NH₂⁷⁺ as a symmetric line: a lower bound from the local energy of a Jastrow function, built term by term from a shortlist

Two electrons move around these fixed nuclei, with positions (x, y, z) in bohr:
  1: charge 7 at (0, 0, 0)
  2: charge 1 at (0, 0, 0.16)
  3: charge 1 at (0, 0, −0.16)
E is the ground-state energy. In atomic units, without the constant repulsion between the nuclei, H = −∇²/2 + V, where ∇ acts on the coordinates of both electrons, u is the distance between them, and V is 1/u plus the sum over electrons and nuclei of −(charge)/(distance). Write Δ for ∇².
A variational calculation with many Gaussians gives −64.311, a little above E (computed). The task is to prove a lower bound without a basis set.

Terms that are alike share a coefficient, and are written as sums:
  Σ is over all the nuclei
  Σ_A is over nucleus 1
  Σ_B is over nuclei 2 and 3
  Σ_K is over the pairs (1, 2) and (1, 3), 0.16 apart
  Σ_L is over the pair (2, 3), 0.32 apart
  Σ_T is over the triple (1, 2, 3)
Inside a sum, a, b and d are an electron's distances from the first, second and third nucleus. So |∇a| = 1 and Δa = 2/a, and c = ∇a·∇b is the cosine of the angle between the directions to the two nuclei. Also r² = x² + y² + z². A term for one electron stands for its sum over both.
Terms for both electrons depend on u and, inside a sum, on the electrons' distances a₁ and a₂ from the nucleus, on Hylleraas's coordinates s = a₁ + a₂ and t = a₁ − a₂, and on the scalar product h of their positions measured from it. In those terms p = a₁a₂, and c is instead h/p, the cosine of the angle between the electrons. Then
  |∇s|² = 2, |∇t|² = 2, |∇u|² = 2, |∇h|² = (s² + t²)/2, ∇s·∇t = 0, ∇s·∇u = s(1 − c)/u, ∇s·∇h = sc, ∇t·∇u = t(1 + c)/u, ∇t·∇h = −tc, ∇u·∇h = −u, Δs = 2s/p, Δt = −2t/p, Δu = 4/u, Δh = 0.

The local energy of φ = exp(−S) is
  W = Hφ/φ = V + ΔS/2 − |∇S|²/2.
For any state ψ, integration by parts gives ⟨ψ|H − W|ψ⟩ = ∫|∇ψ − ψ∇φ/φ|²/2 ≥ 0, so E ≥ inf W (Barta's inequality). Here S must be finite inside the region. It may have cusps, but no kink across a surface, which would add a delta function to W. W is concave in the coefficients of S, so optimizing them is a convex problem with one constraint for each configuration, and only a few constraints are active. Adding a multiple of f to S changes W at the rate Δf/2 − ∇S·∇f. It can raise the best bound by at most its coefficient times the sum of these rates, weighted by the active constraints' Lagrange multipliers. Limits are for ε → 0⁺. Where W diverges, the constraint is that its leading coefficient is not negative, and the rates are those of that coefficient. The rates use the printed coefficients. Multipliers and optimized values are only computed. The multipliers add up to 1, apart from those where W diverges, and negligible ones are left out. “Proved” means that W ≥ the bound was verified for all configurations by interval arithmetic on boxes, with 1/r as a coordinate far away, and with each pole bounded through its coefficient. In six dimensions that is costly, so only the last S is proved. To keep it affordable, the optimization holds the coefficient of each pole at a nucleus above 0.084, and that of 1/u above 0.15. The proved bound is rounded down, and the gaps and the final percentage come from the printed energies.

Start with S = α Σ_A(a) + β Σ_B(a), a product of orbitals on all the nuclei. W's poles at the nuclei must not be negative, so α ≥ 7 and β ≥ 1. But far away all the ∇a are parallel, so |∇S|² tends to at least 162, and the best bound is only −81. S needs each cusp only near its own nucleus.

The first new term comes from a scan of logarithms and reciprocals of sums over the nuclei, with constants sized from the charges and the variational calculation. Every candidate in turn is added, with all the coefficients roughly optimized, and one is picked by how much of the gap to the computed E it closes, with a penalty for its length. The other candidates shown are sampled afterwards, favouring those that gain, but leaving out any that beat it or nearly tie.

Round 1. About 55 candidates are tried for a term γf, including these:
  f = ln(Σ(exp(−8a))), for which, with m for the sum, ∇m = Σ((−8 exp(−8a))∇a), Δm = Σ((64 − 16/a) exp(−8a)) and Δf = Δm/m − |∇m|²/m².
  f = ln(5 Σ_A(exp(−6a)) + Σ_B(exp(−6a))).
  f = ln(1.5 Σ_A(exp(−15a)) + Σ_B(exp(−15a))).
With all the coefficients optimized again:
  f | best γ | bound
  ln(Σ(exp(−8a))) | −0.15 | −67.6
  ln(5 Σ_A(exp(−6a)) + Σ_B(exp(−6a))) | −0.45 | −66.9
  ln(1.5 Σ_A(exp(−15a)) + Σ_B(exp(−15a))) | −0.055 | −67.4
Keep ln(5 Σ_A(exp(−6a)) + Σ_B(exp(−6a))), so that S = α Σ_A(a) + β Σ_B(a) + γ ln(5 Σ_A(exp(−6a)) + Σ_B(exp(−6a))).
Refined further, the optimum has γ ≈ −0.455, β ≈ 0.214 and α ≈ 4.72, and before rounding gives inf W ≈ −66.89 (computed), which leaves a gap of 2.6 to the computed E.
At the optimum, the active constraints are:
  (1) electron 1 at (0.13, 0, −0.11), 0.14 from nucleus 3; electron 2 at (−0.13, 0, 0.11), 0.14 from nucleus 2; u ≈ 0.34: multiplier 1
  (2) electron 1 at (ε, 0, 0), on nucleus 1; electron 2 at (2, 0, −0.3), 2.0 from nuclei 1 and 3; u ≈ 2.0: εW → α − 5.2γ − 7 (to three digits), multiplier 3

Later terms often gain nothing until others are there, so a larger search, which is not shown, first makes a shortlist. From about 230 simple terms, sized in the same way, it adds many to S, picking each to reduce the mean square of W's shortfall below a goal near the computed E. It then drops the least useful of them until nine are left, and repeats the adding and dropping twice more.
The later rounds go back to the S of round 1, and only decide in what order to add these terms, and when to stop. Each optimizes roughly with every unused one, then fully with the three that look best, and keeps the best of those. Their pairs are tried too, and the best pair is kept instead if it does clearly better and none of the three gains much alone. Only then are the pairs shown, without near-ties. A few other terms are drawn at random for comparison. They are never kept, and are left out if they nearly tie with the best of the three, or beat it.

Round 2. The shortlist has nine candidates for a term δf, and these look best:
  f = ln(0.5 + u), Δf = 4/(u(0.5 + u)) − 2/(0.5 + u)².
  f = Σ_K(1/(0.005 + ab)), Δf = Σ_K(−2a/(b(0.005 + ab)²) − 2b/(a(0.005 + ab)²) − 2c/(0.005 + ab)² + 2a²/(0.005 + ab)³ + 2b²/(0.005 + ab)³ + 4abc/(0.005 + ab)³).
  f = Σ_B(h/(0.3 + s)²), Δf = Σ_B(−4hs/(p(0.3 + s)³) − 4sc/(0.3 + s)³ + 12h/(0.3 + s)⁴).
Others, for comparison:
  f = z²/√(0.02 + r²), Δf = −7z²/((0.02 + r²)√(0.02 + r²)) + 3r²z²/((0.02 + r²)²√(0.02 + r²)) + 2/√(0.02 + r²).
  f = Σ(ln(0.3 + s + u)), Δf = Σ(4/(u(0.3 + s + u)) + 2s/(p(0.3 + s + u)) − 4/(0.3 + s + u)² − 2s(1 − c)/(u(0.3 + s + u)²)).
With all the coefficients optimized again:
  f | rates at (1), (2) | weighted sum | best δ | bound
  ln(0.5 + u) | −12, 0 | −12 | −0.092 | −66.14
  Σ_K(1/(0.005 + ab)) | 6600, −13000 | −32000 | −0.0000085 | −66.63
  Σ_B(h/(0.3 + s)²) | 9.5, 0 | 9.5 | 0.050 | −66.50
  z²/√(0.02 + r²) | −2.9, 0 | −2.9 | −0.015 | −66.86
  Σ(ln(0.3 + s + u)) | −40, 0.23 | −39 | −0.020 | −66.47
Keep ln(0.5 + u), so that S = α Σ_A(a) + β Σ_B(a) + γ ln(5 Σ_A(exp(−6a)) + Σ_B(exp(−6a))) + δ ln(0.5 + u).
Refined further, the optimum has δ ≈ −0.0935, γ ≈ −0.469, β ≈ 0.165 and α ≈ 4.64, and before rounding gives inf W ≈ −66.14 (computed), which leaves a gap of 1.8.
At the optimum, the active constraints are:
  (1) electron 1 at (0.05, 0, 0.07), 0.086 from nucleus 1; electron 2 at (0.66, 0, 0.64), 0.82 from nucleus 2; u ≈ 0.83: multiplier 0.94
  (2) electron 1 at (−0.07, 0, 0.11), 0.086 from nucleus 2; electron 2 at (0.07, 0, −0.11), 0.086 from nucleus 3; u ≈ 0.26: multiplier 0.06
  (3) electron 1 at (ε, 0, 0), on nucleus 1; electron 2 at (3.2, 0, 0.6), 3.2 from nucleus 2; u ≈ 3.3: εW → α − 5.2γ − 7 (to three digits), multiplier 1.9
  (4) electron 1 at (ε, 0, 0.16), on nucleus 2; electron 2 at (0.06, 0, −0.12), 0.072 from nucleus 3; u ≈ 0.29: εW → β − 1.96γ − 1 (to three digits), multiplier 1.5

Round 3. The shortlist has eight candidates for a term ηf, and these look best:
  f = Σ_K(ln(0.05 + ab)), Δf = Σ_K(2a/(b(0.05 + ab)) + 2b/(a(0.05 + ab)) + 2c/(0.05 + ab) − a²/(0.05 + ab)² − b²/(0.05 + ab)² − 2abc/(0.05 + ab)²).
  f = Σ_L(1/(0.05 + ab)), Δf = Σ_L(−2a/(b(0.05 + ab)²) − 2b/(a(0.05 + ab)²) − 2c/(0.05 + ab)² + 2a²/(0.05 + ab)³ + 2b²/(0.05 + ab)³ + 4abc/(0.05 + ab)³).
  f = Σ_A(t²/(0.2 + u)), Δf = Σ_A(4/(0.2 + u) − 4t²/(p(0.2 + u)) − 4t²(2 + c)/(u(0.2 + u)²) + 4t²/(0.2 + u)³).
Others, for comparison:
  f = Σ(u³/(1 + s)³), Δf = Σ(24u/(1 + s)³ − 18su(1 − c)/(1 + s)⁴ − 6su³/(p(1 + s)⁴) + 24u³/(1 + s)⁵).
  f = Σ_K(ln(0.02 + (a − b)²)), Δf = Σ_K(4(a − b)/(a(0.02 + (a − b)²)) − 4(a − b)/(b(0.02 + (a − b)²)) + 4(1 − c)/(0.02 + (a − b)²) + 8(a − b)²(c − 1)/(0.02 + (a − b)²)²).
  f = Σ_T(ln(a² + b² + d²)).
With all the coefficients optimized again:
  f | rates at (1), (2), (3), (4) | weighted sum | best η | bound
  Σ_K(ln(0.05 + ab)) | 4.2, 39, 6.4, 3.2 | 23 | 0.029 | −65.89
  Σ_L(1/(0.05 + ab)) | −260, −610, 0, −130 | −480 | −0.0015 | −65.84
  Σ_A(t²/(0.2 + u)) | −19, 4.3, −1.9, 0 | −21 | −0.065 | −65.77
  Σ(u³/(1 + s)³) | 3.0, −0.53, −0.32, −0.026 | 2.1 | 0.017 | −66.11
  Σ_K(ln(0.02 + (a − b)²)) | 100, 21, −14, −7.0 | 58 | 0.0012 | −66.08
  Σ_T(ln(a² + b² + d²)) | 33, 12, 0, 0 | 32 | 0.011 | −66.00
Keep Σ_A(t²/(0.2 + u)), so that S = α Σ_A(a) + β Σ_B(a) + γ ln(5 Σ_A(exp(−6a)) + Σ_B(exp(−6a))) + δ ln(0.5 + u) + η Σ_A(t²/(0.2 + u)).
Refined further, the optimum has η ≈ −0.0621, δ ≈ −0.172, γ ≈ −0.464, β ≈ 0.175 and α ≈ 4.67, and before rounding gives inf W ≈ −65.77 (computed), which leaves a gap of 1.5.
At the optimum, the active constraints are:
  (1) electron 1 at (−0.081, 0, 0.091), 0.11 from nucleus 2; electron 2 at (0.71/ε, 0, −0.7/ε), far away: multiplier 0.59
  (2) electron 1 at (0.07, 0, 0.1), 0.092 from nucleus 2; electron 2 at (0.07, 0, −0.1), 0.092 from nucleus 3; u ≈ 0.20: multiplier 0.35
  (3) electron 1 at (0.064, 0, 0.055), 0.084 from nucleus 1; electron 2 at (0.215, 0, 0.149), 0.22 from nucleus 2; u ≈ 0.18: multiplier 0.06
  (4) electron 1 at (ε², 0, 0), on nucleus 1; electron 2 at (0.7ε, 0, 0.7ε), on nucleus 1; u → 0: ε²W → α − 5.2γ − 7 (to three digits), multiplier 3.2

Round 4. The shortlist has seven candidates for a term ζf, and these look best:
  f = Σ_K(1/(0.005 + ab)).
  f = Σ_K(ln(0.05 + ab)).
  f = Σ_L(1/(0.05 + ab)).
Others, for comparison:
  f = Σ_B(u²/(0.3 + s)²), Δf = Σ_B(12/(0.3 + s)² − 8s(1 − c)/(0.3 + s)³ − 4su²/(p(0.3 + s)³) + 12u²/(0.3 + s)⁴).
  f = Σ(h/(0.3 + s)), Δf = Σ(−2hs/(p(0.3 + s)²) − 2sc/(0.3 + s)² + 4h/(0.3 + s)³).
  f = ln(0.03 Σ_A(exp(−8a)) + Σ_B(exp(−8a))).
  f = ln(0.2 + u), Δf = 4/(u(0.2 + u)) − 2/(0.2 + u)².
With all the coefficients optimized again:
  f | rates at (1), (2), (3), (4) | weighted sum | best ζ | bound
  Σ_K(1/(0.005 + ab)) | 3200, 3800, 5400, −13000 | −38000 | −0.000015 | −65.38
  Σ_K(ln(0.05 + ab)) | 15, 41, 0.78, 6.4 | 44 | 0.045 | −65.34
  Σ_L(1/(0.05 + ab)) | −140, −520, 42, 0 | −260 | −0.0011 | −65.62
  Σ_B(u²/(0.3 + s)²) | 0, 4.6, 20, 0 | 2.8 | 0.025 | −65.72
  Σ(h/(0.3 + s)) | 22, 0.40, −11, 0 | 12 | 0.019 | −65.64
  ln(0.03 Σ_A(exp(−8a)) + Σ_B(exp(−8a))) | 29, −100, −1.7, −0.41 | −19 | −0.012 | −65.65
  ln(0.2 + u) | 0, −7.3, 23, 0 | −1.2 | −0.081 | −65.72
Keep Σ_K(ln(0.05 + ab)), so that S = α Σ_A(a) + β Σ_B(a) + γ ln(5 Σ_A(exp(−6a)) + Σ_B(exp(−6a))) + δ ln(0.5 + u) + η Σ_A(t²/(0.2 + u)) + ζ Σ_K(ln(0.05 + ab)).
Refined further, the optimum has ζ ≈ 0.0461, η ≈ −0.0924, δ ≈ −0.155, γ ≈ −0.371, β ≈ 0.21 and α ≈ 4.86, and before rounding gives inf W ≈ −65.34 (computed), which leaves a gap of 1.0.
At the optimum, the active constraints are:
  (1) electron 1 at (0.089, 0, 0.094), 0.11 from nucleus 2; electron 2 at (0.226, 0, −0.132), 0.23 from nucleus 3; u ≈ 0.26: multiplier 0.83
  (2) electron 1 at (0.05, 0, 0.08), 0.094 from nuclei 1 and 2; electron 2 at (0.26, 0, 0.16), 0.26 from nucleus 2; u ≈ 0.22: multiplier 0.17
  (3) electron 1 at (ε, 0, 0.16), on nucleus 2; electron 2 at (0.16, 0, −0.08), 0.18 from nuclei 1 and 3; u ≈ 0.29: εW → β − 1.96γ + 3.2ζ − 1 (to three digits), multiplier 0.44
  (4) electron 1 at (ε², 0, 0), on nucleus 1; electron 2 at (−0.5ε, 0, 0.9ε), on nucleus 1; u → 0: ε²W → α − 5.2γ + 6.4ζ − 7 (to three digits), multiplier 2.9

Round 5. The shortlist has six candidates for a term κf, and these look best:
  f = Σ_K(1/(0.005 + ab)).
  f = Σ_B(h/(0.3 + s)²).
  f = Σ_A(1/((0.1 + a₁²)(0.1 + a₂²))).
Others, for comparison:
  f = ln(Σ(1/(0.3 + a)⁴)), for which, with m for the sum, ∇m = Σ((−4/(0.3 + a)⁵)∇a), Δm = Σ(20/(0.3 + a)⁶ − 8/(a(0.3 + a)⁵)) and Δf = Δm/m − |∇m|²/m².
  f = ln(Σ(1/(0.3 + a)²)), for which, with m for the sum, ∇m = Σ((−2/(0.3 + a)³)∇a), Δm = Σ(6/(0.3 + a)⁴ − 4/(a(0.3 + a)³)) and Δf = Δm/m − |∇m|²/m².
  f = Σ_B(t²/(0.2 + s)), Δf = Σ_B(4/(0.2 + s) − 4t²/(p(0.2 + s)) − 2st²/(p(0.2 + s)²) + 4t²/(0.2 + s)³).
  f = Σ(t²/(0.3 + s)³), Δf = Σ(4/(0.3 + s)³ − 4t²/(p(0.3 + s)³) − 6st²/(p(0.3 + s)⁴) + 24t²/(0.3 + s)⁵).
With all the coefficients optimized again:
  f | rates at (1), (2), (3), (4) | weighted sum | best κ | bound
  Σ_K(1/(0.005 + ab)) | 4900, 1900, −6400, −13000 | −36000 | −0.000013 | −65.02
  Σ_B(h/(0.3 + s)²) | −4.7, −8.4, 0, 0 | −5.3 | −0.034 | −65.22
  Σ_A(1/((0.1 + a₁²)(0.1 + a₂²))) | 530, 280, 0, 0 | 490 | 0.00064 | −65.08
  ln(Σ(1/(0.3 + a)⁴)) | 29, 7.4, −11, −9.8 | −7.9 | −0.0070 | −65.31
  ln(Σ(1/(0.3 + a)²)) | 11, −1.9, −4.0, −3.6 | −3.4 | −0.020 | −65.31
  Σ_B(t²/(0.2 + s)) | −3.1, −4.6, −1.5, 0 | −4.0 | −0.020 | −65.30
  Σ(t²/(0.3 + s)³) | 1.3, −11, −4.9, 0 | −2.9 | no gain (meaning under about 1% of what is left to gain)
Keep Σ_K(1/(0.005 + ab)), so that S = α Σ_A(a) + β Σ_B(a) + γ ln(5 Σ_A(exp(−6a)) + Σ_B(exp(−6a))) + δ ln(0.5 + u) + η Σ_A(t²/(0.2 + u)) + ζ Σ_K(ln(0.05 + ab)) + κ Σ_K(1/(0.005 + ab)).
Refined further, the optimum has κ ≈ −0.0000134, ζ ≈ 0.0542, η ≈ −0.134, δ ≈ −0.154, γ ≈ −0.304, β ≈ 0.28 and α ≈ 4.98, and before rounding gives inf W ≈ −65.02 (computed), which leaves a gap of 0.71.
At the optimum, the active constraints are:
  (1) electron 1 at (0.14, 0, −0.14), 0.14 from nucleus 3; electron 2 at (0.14, 0, 0.14), 0.14 from nucleus 2; u ≈ 0.28: multiplier 0.68
  (2) electron 1 at (0.05, 0, 0.01), 0.051 from nucleus 1; electron 2 at (0.16, 0, 0.14), 0.16 from nucleus 2; u ≈ 0.17: multiplier 0.22
  (3) electron 1 at (0.06, 0, −0.05), 0.078 from nucleus 1; electron 2 at (0.17, 0, 0.14), 0.17 from nucleus 2; u ≈ 0.22: multiplier 0.07
  (4) electron 1 at (0, 0, −0.06), 0.060 from nucleus 1; electron 2 at (0, 0, 0.06), 0.060 from nucleus 1; u ≈ 0.12: multiplier 0.03
  (5) electron 1 at (ε², 0, 0), on nucleus 1; electron 2 at (−0.4ε, 0, 0.9ε), on nucleus 1; u → 0: ε²W → α − 5.2γ + 6.4ζ − 12800κ − 7 (to three digits), multiplier 0.38

Round 6. The shortlist has five candidates for a term νf, and these look best:
  f = Σ_A(t²u/(0.2 + s)³), Δf = Σ_A(4t²(2 + c)/(u(0.2 + s)³) + 4u/(0.2 + s)³ − 4t²u/(p(0.2 + s)³) + 6st²(c − 1)/(u(0.2 + s)⁴) − 6st²u/(p(0.2 + s)⁴) + 24t²u/(0.2 + s)⁵).
  f = Σ_B(h/(0.3 + s)²).
  f = Σ_L(1/(0.05 + ab)).
Others, for comparison:
  f = ln(0.1 Σ_A(exp(−8a)) + Σ_B(exp(−8a))).
  f = Σ_A(t²/((0.5 + s)²(0.5 + u))).
  f = Σ_T(abd/(a + b + d)³).
  f = Σ_B(t²/((0.2 + s)²(0.2 + u))).
With all the coefficients optimized again:
  f | rates at (1), (2), (3), (4), (5) | weighted sum | best ν | bound
  Σ_A(t²u/(0.2 + s)³) | 2.6, 3.1, 1.3, 7.3, 0 | 2.8 | 0.043 | −64.93
  Σ_B(h/(0.3 + s)²) | −1.8, −8.0, −4.8, −5.0, 0 | −3.5 | −0.024 | −64.95
  Σ_L(1/(0.05 + ab)) | 240, 87, 27, −860, 0 | 160 | 0.0016 | −64.85
  ln(0.1 Σ_A(exp(−8a)) + Σ_B(exp(−8a))) | −0.92, −5.0, −11, −120, −1.2 | −6.6 | −0.0026 | −65.00
  Σ_A(t²/((0.5 + s)²(0.5 + u))) | 3.2, −11, −1.2, 8.4, 0 | −0.076 | no gain
  Σ_T(abd/(a + b + d)³) | −0.42, −0.54, −1.6, −2.5, 0.78 | −0.30 | −0.058 | −65.01
  Σ_B(t²/((0.2 + s)²(0.2 + u))) | 2.34, 11.9, −15.7, −98.3, 0 | 0.16 | no gain
Keep Σ_L(1/(0.05 + ab)), so that S = α Σ_A(a) + β Σ_B(a) + γ ln(5 Σ_A(exp(−6a)) + Σ_B(exp(−6a))) + δ ln(0.5 + u) + η Σ_A(t²/(0.2 + u)) + ζ Σ_K(ln(0.05 + ab)) + κ Σ_K(1/(0.005 + ab)) + ν Σ_L(1/(0.05 + ab)).
Refined further, the optimum has ν ≈ 0.00159, κ ≈ −0.0000228, ζ ≈ 0.0428, η ≈ −0.142, δ ≈ −0.148, γ ≈ −0.329, β ≈ 0.359 and α ≈ 4.88, and before rounding gives inf W ≈ −64.85 (computed), which leaves a gap of 0.54.
At the optimum, the active constraints are:
  (1) electron 1 at (0.107, 0.001, −0.075), 0.13 from nucleus 1; electron 2 at (0.214, 0, 0.181), 0.22 from nucleus 2; u ≈ 0.28: multiplier 0.73
  (2) electron 1 at (0.05, 0.03, −0.02), 0.062 from nucleus 1; electron 2 at (0.21, 0, 0.1), 0.22 from nucleus 2; u ≈ 0.20: multiplier 0.17
  (3) electron 1 at (0.045, 0, −0.018), 0.048 from nucleus 1; electron 2 at (−0.045, 0, 0.018), 0.048 from nucleus 1; u ≈ 0.097: multiplier 0.07
  (4) electron 1 at (0.008, 0, 0.185), 0.026 from nucleus 2; electron 2 at (0.234, 0, −0.059), 0.24 from nucleus 1; u ≈ 0.33: multiplier 0.03
  (5) electron 1 at (ε, 0, 0.16), on nucleus 2; electron 2 at (0.16, 0, −0.08), 0.18 from nuclei 1 and 3; u ≈ 0.29: εW → β − 1.96γ + 3.2ζ − 6400κ − 128ν − 1 (to three digits), multiplier 0.64

Round 7. The shortlist has four candidates for a term τf, and these look best:
  f = Σ_L(1/(0.02 + ab)), Δf = Σ_L(−2a/(b(0.02 + ab)²) − 2b/(a(0.02 + ab)²) − 2c/(0.02 + ab)² + 2a²/(0.02 + ab)³ + 2b²/(0.02 + ab)³ + 4abc/(0.02 + ab)³).
  f = Σ_A(t²u/(0.2 + s)³).
  f = Σ_B(h/(0.3 + s)²).
Others, for comparison:
  f = Σ_B(t⁴/(0.3 + s)⁴), Δf = Σ_B(24t²/(0.3 + s)⁴ − 8t⁴/(p(0.3 + s)⁴) − 8st⁴/(p(0.3 + s)⁵) + 40t⁴/(0.3 + s)⁶).
  f = Σ_B(t²u/(0.2 + s)³), Δf = Σ_B(4t²(2 + c)/(u(0.2 + s)³) + 4u/(0.2 + s)³ − 4t²u/(p(0.2 + s)³) + 6st²(c − 1)/(u(0.2 + s)⁴) − 6st²u/(p(0.2 + s)⁴) + 24t²u/(0.2 + s)⁵).
  f = Σ_K(ln(a + b)), Δf = Σ_K(2/(a(a + b)) + 2/(b(a + b)) − 2(1 + c)/(a + b)²).
With all the coefficients optimized again:
  f | rates at (1), (2), (3), (4), (5) | weighted sum | best τ | bound
  Σ_L(1/(0.02 + ab)) | 540, 270, −430, −7600, −800 | −330 | −0.00015 | −64.82
  Σ_A(t²u/(0.2 + s)³) | 2.6, 1.5, 7.4, 2.7, 0 | 2.8 | 0.038 | −64.78
  Σ_B(h/(0.3 + s)²) | −4.2, −7.0, −2.6, 5.1, 0 | −4.3 | −0.023 | −64.79
  Σ_B(t⁴/(0.3 + s)⁴) | 0.65, 0.55, 0.17, −19, −1.2 | −0.76 | no gain
  Σ_B(t²u/(0.2 + s)³) | 3.25, 3.69, 2.73, −59.9, −2.69 | −0.33 | no gain
  Σ_K(ln(a + b)) | −52, 25, 240, 33, 6.3 | −12 | −0.0036 | −64.81
Keep Σ_A(t²u/(0.2 + s)³), so that S = α Σ_A(a) + β Σ_B(a) + γ ln(5 Σ_A(exp(−6a)) + Σ_B(exp(−6a))) + δ ln(0.5 + u) + η Σ_A(t²/(0.2 + u)) + ζ Σ_K(ln(0.05 + ab)) + κ Σ_K(1/(0.005 + ab)) + ν Σ_L(1/(0.05 + ab)) + τ Σ_A(t²u/(0.2 + s)³).
Refined further, the optimum has τ ≈ 0.0386, ν ≈ 0.00179, κ ≈ −0.0000246, ζ ≈ 0.0423, η ≈ −0.157, δ ≈ −0.164, γ ≈ −0.34, β ≈ 0.353 and α ≈ 4.84, and before rounding gives inf W ≈ −64.78 (computed), which leaves a gap of 0.47.
At the optimum, the active constraints are:
  (1) electron 1 at (0.12, 0, 0.09), 0.14 from nucleus 2; electron 2 at (0.215, 0, −0.126), 0.22 from nucleus 3; u ≈ 0.24: multiplier 0.703
  (2) electron 1 at (0, 0.05, 0), 0.050 from nucleus 1; electron 2 at (0.22, 0, 0), 0.22 from nucleus 1; u ≈ 0.23: multiplier 0.23
  (3) electron 1 at (0.01, 0, 0.18), 0.022 from nucleus 2; electron 2 at (0.25, 0, 0.05), 0.25 from nucleus 1; u ≈ 0.27: multiplier 0.03
  (4) electron 1 at (0.04, 0, −0.02), 0.045 from nucleus 1; electron 2 at (0.06, 0, 0.11), 0.078 from nucleus 2; u ≈ 0.13: multiplier 0.03
  (5) electron 1 at (−0.04, 0, 0), 0.040 from nucleus 1; electron 2 at (0.26, 0, 0), 0.26 from nucleus 1; u ≈ 0.30: multiplier 0.007
  (6) electron 1 at (ε, 0, 0.16), on nucleus 2; electron 2 at (0.16, 0, −0.08), 0.18 from nuclei 1 and 3; u ≈ 0.29: εW → β − 1.96γ + 3.2ζ − 6400κ − 128ν − 1 (to three digits), multiplier 0.48

Round 8. The shortlist has three candidates for a term ξf:
  f = Σ_A(1/((0.1 + a₁²)(0.1 + a₂²))).
  f = Σ_L(1/(0.02 + ab)).
  f = Σ_B(h/(0.3 + s)²).
Others, for comparison:
  f = Σ(1/((0.02 + a₁²)(0.02 + a₂²))).
  f = Σ_A(t²/(0.2 + s)³), Δf = Σ_A(4/(0.2 + s)³ − 4t²/(p(0.2 + s)³) − 6st²/(p(0.2 + s)⁴) + 24t²/(0.2 + s)⁵).
  f = Σ_B(t²/(0.3 + s)), Δf = Σ_B(4/(0.3 + s) − 4t²/(p(0.3 + s)) − 2st²/(p(0.3 + s)²) + 4t²/(0.3 + s)³).
With all the coefficients optimized again:
  f | rates at (1), (2), (3), (4), (5), (6) | weighted sum | best ξ | bound
  Σ_A(1/((0.1 + a₁²)(0.1 + a₂²))) | 680, −720, 920, −2500, −510, 0 | 260 | 0.00035 | −64.73
  Σ_L(1/(0.02 + ab)) | 630, 230, −11000, −1200, 110, −800 | −250 | −0.00014 | −64.76
  Σ_B(h/(0.3 + s)²) | −5.4, −2.0, −0.59, −6.1, 6.3, 0 | −4.4 | −0.039 | −64.66
  Σ(1/((0.02 + a₁²)(0.02 + a₂²))) | 39000, −7400, −21000, −140000, −16000, 0 | 21000 | 0.0000019 | −64.76
  Σ_A(t²/(0.2 + s)³) | 9.3, −35, 8.2, −11, −75, 0 | −2.1 | no gain
  Σ_B(t²/(0.3 + s)) | 0.86, 2.0, −34, −2.5, −0.12, −1.2 | −0.61 | no gain
Keep Σ_B(h/(0.3 + s)²), so that S = α Σ_A(a) + β Σ_B(a) + γ ln(5 Σ_A(exp(−6a)) + Σ_B(exp(−6a))) + δ ln(0.5 + u) + η Σ_A(t²/(0.2 + u)) + ζ Σ_K(ln(0.05 + ab)) + κ Σ_K(1/(0.005 + ab)) + ν Σ_L(1/(0.05 + ab)) + τ Σ_A(t²u/(0.2 + s)³) + ξ Σ_B(h/(0.3 + s)²).
Refined further, the optimum has ξ ≈ −0.0394, τ ≈ 0.0399, ν ≈ 0.00158, κ ≈ −0.0000214, ζ ≈ 0.0376, η ≈ −0.149, δ ≈ −0.19, γ ≈ −0.351, β ≈ 0.342 and α ≈ 4.84, and before rounding gives inf W ≈ −64.66 (computed), which leaves a gap of 0.35.
At the optimum, the active constraints with the largest multipliers, apart from those where W diverges, are:
  (1) electron 1 at (0.13, 0, 0.08), 0.15 from nuclei 1 and 2; electron 2 at (0.21, 0, −0.11), 0.22 from nucleus 3; u ≈ 0.21: multiplier 0.42
  (2) electron 1 at (0.06, 0, 0.01), 0.061 from nucleus 1; electron 2 at (−0.23, 0, 0.18), 0.23 from nucleus 2; u ≈ 0.34: multiplier 0.18
  (3) electron 1 at (0.085, 0, 0.061), 0.10 from nucleus 1; electron 2 at (−0.205, 0, 0.18), 0.21 from nucleus 2; u ≈ 0.31: multiplier 0.17
  (4) electron 1 at (0.21, 0, 0.06), 0.22 from nucleus 1; electron 2 at (−0.22, 0, 0.06), 0.23 from nucleus 1; u ≈ 0.43: multiplier 0.1

Round 9. The shortlist has two candidates for a term θf:
  f = Σ_L(1/(0.02 + ab)).
  f = Σ_A(1/((0.1 + a₁²)(0.1 + a₂²))).
Others, for comparison:
  f = Σ_B(t⁴/(1 + s)⁴), Δf = Σ_B(24t²/(1 + s)⁴ − 8t⁴/(p(1 + s)⁴) − 8st⁴/(p(1 + s)⁵) + 40t⁴/(1 + s)⁶).
  f = Σ_A(t²/(0.5 + u)), Δf = Σ_A(4/(0.5 + u) − 4t²/(p(0.5 + u)) − 4t²(2 + c)/(u(0.5 + u)²) + 4t²/(0.5 + u)³).
With all the coefficients optimized again:
  f | best θ | bound
  Σ_L(1/(0.02 + ab)) | −0.00015 | −64.634
  Σ_A(1/((0.1 + a₁²)(0.1 + a₂²))) | 0.00028 | −64.630
  Σ_B(t⁴/(1 + s)⁴) | no gain
  Σ_A(t²/(0.5 + u)) | no gain
One pair, as θf + ωg:
  f | g | best θ, ω | bound
  Σ_A(1/((0.1 + a₁²)(0.1 + a₂²))) | Σ_L(1/(0.02 + ab)) | 0.00032, −0.00015 | −64.58
Keep Σ_A(1/((0.1 + a₁²)(0.1 + a₂²))) and Σ_L(1/(0.02 + ab)), so that S = α Σ_A(a) + β Σ_B(a) + γ ln(5 Σ_A(exp(−6a)) + Σ_B(exp(−6a))) + δ ln(0.5 + u) + η Σ_A(t²/(0.2 + u)) + ζ Σ_K(ln(0.05 + ab)) + κ Σ_K(1/(0.005 + ab)) + ν Σ_L(1/(0.05 + ab)) + τ Σ_A(t²u/(0.2 + s)³) + ξ Σ_B(h/(0.3 + s)²) + θ Σ_A(1/((0.1 + a₁²)(0.1 + a₂²))) + ω Σ_L(1/(0.02 + ab)).
Refined further, the optimum has ω ≈ −0.000146, θ ≈ 0.000316, ξ ≈ −0.0351, τ ≈ 0.0495, ν ≈ 0.0018, κ ≈ −0.00000935, ζ ≈ 0.0425, η ≈ −0.133, δ ≈ −0.187, γ ≈ −0.34, β ≈ 0.336 and α ≈ 4.92, and before rounding gives inf W ≈ −64.583 (computed), which leaves a gap of 0.27.

With the coefficients rounded one at a time, optimizing the rest again, and with room left for the interval arithmetic,
  S = 4.924 Σ_A(a) + 0.3356 Σ_B(a) − 0.34 ln(5 Σ_A(exp(−6a)) + Σ_B(exp(−6a))) − 0.187 ln(0.5 + u) − 0.134 Σ_A(t²/(0.2 + u)) + 0.042 Σ_K(ln(0.05 + ab)) − 0.00001 Σ_K(1/(0.005 + ab)) + 0.0018 Σ_L(1/(0.05 + ab)) + 0.05 Σ_A(t²u/(0.2 + s)³) − 0.035 Σ_B(h/(0.3 + s)²) + 0.0003 Σ_A(1/((0.1 + a₁²)(0.1 + a₂²))) − 0.00015 Σ_L(1/(0.02 + ab))
is proved to give E ≥ −64.61. Without the electrons' repulsion the energy would be −68.99 (computed), so the bound recovers about 94% of what the repulsion adds.